28 free fermions in a nonomino

· A · · ·
· B · · ·
C D E F G
· H I · ·

A to I are unit squares. Spinless fermions fill the lowest 28 levels λₙ of the continuum −∇² in their union, which has hard walls. Bound each level and the total energy. Which level is sin πx sin πy?

Bounds are rounded outwards (lower ones down, upper ones up). Gaps and percentages come from the printed bounds.

With area 9, the Li–Yau bound on the sum is 2π×28²/9 ≥ 547.3. Cutting the region into rectangles, and freeing each side that isn't entirely wall, lowers every level. A rectangle's levels are π² times the sum of (half-waves/length)² along x and y:

piece | size | hard on | levels/π²
AB | 1×2 | left, right, top | 1 + (1/4)² = 17/16; 1 + (3/4)² = 25/16; 1 + (5/4)² = 41/16; 1 + (7/4)² = 65/16; 2² + (1/4)² = 65/16; too high: 2² + (3/4)² = 73/16
C | 1×1 | left, bottom, top | (1/2)² + 1 = 5/4; (3/2)² + 1 = 13/4; too high: (1/2)² + 2² = 17/4
DEHI | 2×2 | bottom | 0 + (1/4)² = 1/16; (1/2)² + (1/4)² = 5/16; 0 + (3/4)² = 9/16; (1/2)² + (3/4)² = 13/16; 1 + (1/4)² = 17/16; 0 + (5/4)² = 25/16; 1 + (3/4)² = 25/16; (1/2)² + (5/4)² = 29/16; (3/2)² + (1/4)² = 37/16; 1 + (5/4)² = 41/16; (3/2)² + (3/4)² = 45/16; 0 + (7/4)² = 49/16; (1/2)² + (7/4)² = 53/16; (3/2)² + (5/4)² = 61/16; 1 + (7/4)² = 65/16; 2² + (1/4)² = 65/16; too high: 2² + (3/4)² = 73/16
FG | 2×1 | right, bottom, top | (1/4)² + 1 = 17/16; (3/4)² + 1 = 25/16; (5/4)² + 1 = 41/16; (1/4)² + 2² = 65/16; (7/4)² + 1 = 65/16; too high: (3/4)² + 2² = 73/16

Hard partitions raise every level:

piece | size | levels/π²
AB | 1×2 | 1 + (1/2)² = 5/4; 1 + 1 = 2; 1 + (3/2)² = 13/4; 2² + (1/2)² = 17/4; 1 + 2² = 5; 2² + 1 = 5; too high: 2² + (3/2)² = 25/4
C | 1×1 | 1 + 1 = 2; 1 + 2² = 5; 2² + 1 = 5; too high: 2² + 2² = 8
DEHI | 2×2 | (1/2)² + (1/2)² = 1/2; (1/2)² + 1 = 5/4; 1 + (1/2)² = 5/4; 1 + 1 = 2; (1/2)² + (3/2)² = 5/2; (3/2)² + (1/2)² = 5/2; 1 + (3/2)² = 13/4; (3/2)² + 1 = 13/4; (1/2)² + 2² = 17/4; 2² + (1/2)² = 17/4; (3/2)² + (3/2)² = 9/2; 1 + 2² = 5; 2² + 1 = 5; too high: (3/2)² + 2² = 25/4
FG | 2×1 | (1/2)² + 1 = 5/4; 1 + 1 = 2; (3/2)² + 1 = 13/4; (1/2)² + 2² = 17/4; 1 + 2² = 5; 2² + 1 = 5; too high: (3/2)² + 2² = 25/4

Crouzeix–Raviart levels μₙ on triangles of diameter at most h give 1/λₙ ≤ 1/μₙ + (0.1893h)² (Liu). This proves λ₃₅ ≥ 62, which lets the Lehmann–Goerisch method turn 34 piecewise polynomial Ritz functions into lower bounds. Level by level, there are four lower bounds and two upper ones:

n | ≥ cut | ≥ enclosing 5×4 box | ≥ Liu | ≥ Lehmann | ≤ Ritz | ≤ partitioned
1 | 0.61 | 1.01 | 4.13 | 4.1704 | 4.1706 | 4.94
2 | 3.08 | 2.19 | 8.34 | 8.4408 | 8.4410 | 12.34
3 | 5.55 | 2.86 | 10.08 | 10.1598 | 10.1599 | 12.34
4 | 8.01 | 4.04 | 11.79 | 11.8671 | 11.8672 | 12.34
5 | 10.48 | 4.16 | 12.23 | 12.3016 | 12.3017 | 12.34
6 | 10.48 | 5.94 | 14.52 | 14.6447 | 14.6448 | 19.74
7 | 10.48 | 6.02 | 15.41 | 15.5261 | 15.5263 | 19.74
8 | 12.33 | 6.93 | 16.57 | 16.6859 | 16.6860 | 19.74
9 | 15.42 | 7.13 | 19.60 | 19.7392 | 19.7393 | 19.74
10 | 15.42 | 8.78 | 21.52 | 21.7311 | 21.7312 | 24.68
11 | 15.42 | 9.10 | 22.24 | 22.5162 | 22.5163 | 24.68
12 | 15.42 | 10.26 | 26.27 | 26.5761 | 26.5764 | 32.08
13 | 17.88 | 10.48 | 26.73 | 27.0305 | 27.0308 | 32.08
14 | 22.82 | 11.44 | 28.10 | 28.4725 | 28.4728 | 32.08
15 | 25.29 | 11.86 | 31.02 | 31.4397 | 31.4402 | 32.08
16 | 25.29 | 12.33 | 33.38 | 33.8564 | 33.8571 | 41.95
17 | 25.29 | 13.42 | 36.07 | 36.7504 | 36.7514 | 41.95
18 | 27.75 | 14.82 | 37.68 | 38.4772 | 38.4784 | 41.95
19 | 30.22 | 15.42 | 39.27 | 39.9594 | 39.9608 | 41.95
20 | 32.07 | 15.81 | 39.83 | 40.6208 | 40.6223 | 44.42
21 | 32.69 | 16.18 | 41.25 | 42.0679 | 42.0699 | 49.35
22 | 37.62 | 16.67 | 41.88 | 42.7037 | 42.7064 | 49.35
23 | 40.09 | 17.00 | 42.71 | 43.5351 | 43.5376 | 49.35
24 | 40.09 | 18.97 | 44.67 | 45.5449 | 45.5483 | 49.35
25 | 40.09 | 19.73 | 46.02 | 46.9445 | 46.9486 | 49.35
26 | 40.09 | 19.76 | 46.68 | 47.5625 | 47.5698 | 49.35
27 | 40.09 | 19.96 | 48.40 | 49.3398 | 49.3498 | 49.35
28 | 40.09 | 21.73 | 48.40 | 49.3417 | 49.3504 | 49.35

Below, bracketing sums the cut and partitioned columns, and the finer Liu row and the last row sum theirs. The other rows are separate runs. Rows with a polynomial degree use Lehmann–Goerisch and Ritz, on meshes that are plain or graded towards the re-entrant corners. Liu's totals are compared with the last upper bound.

method | size | total ≥ | total ≤ | gap/upper | time
bracketing | 4 and 4 pieces | 640 | 918 | 30% | –
Liu, h = 0.35 | 396 edges | 664.1 | – | 20% | 60 ms
Liu, h = 0.088 | 6768 edges | 814.7 | – | 1.6% | 1.0 s
degree 2 | 109 functions | no bound, as Ritz value 34 is 77.78 | 904.5 | – | 9 ms
degree 3 | 271 functions | no bound, as Ritz value 34 is 63.25 | 836.7 | – | 20 ms
degree 3, graded | 679 functions | no bound, as Ritz value 34 is 62.65 | 833.7 | – | 40 ms
degree 5, graded | 3131 functions | 828.006 | 828.056 | 0.0060% | 0.3 s

The function sin πx sin πy vanishes on every grid line, so 2π² = 19.739… is an exact level. Only the enclosure of λ₉ contains it, so it is that level, and simple. It has 9 nodal domains, which is all that Courant's theorem allows.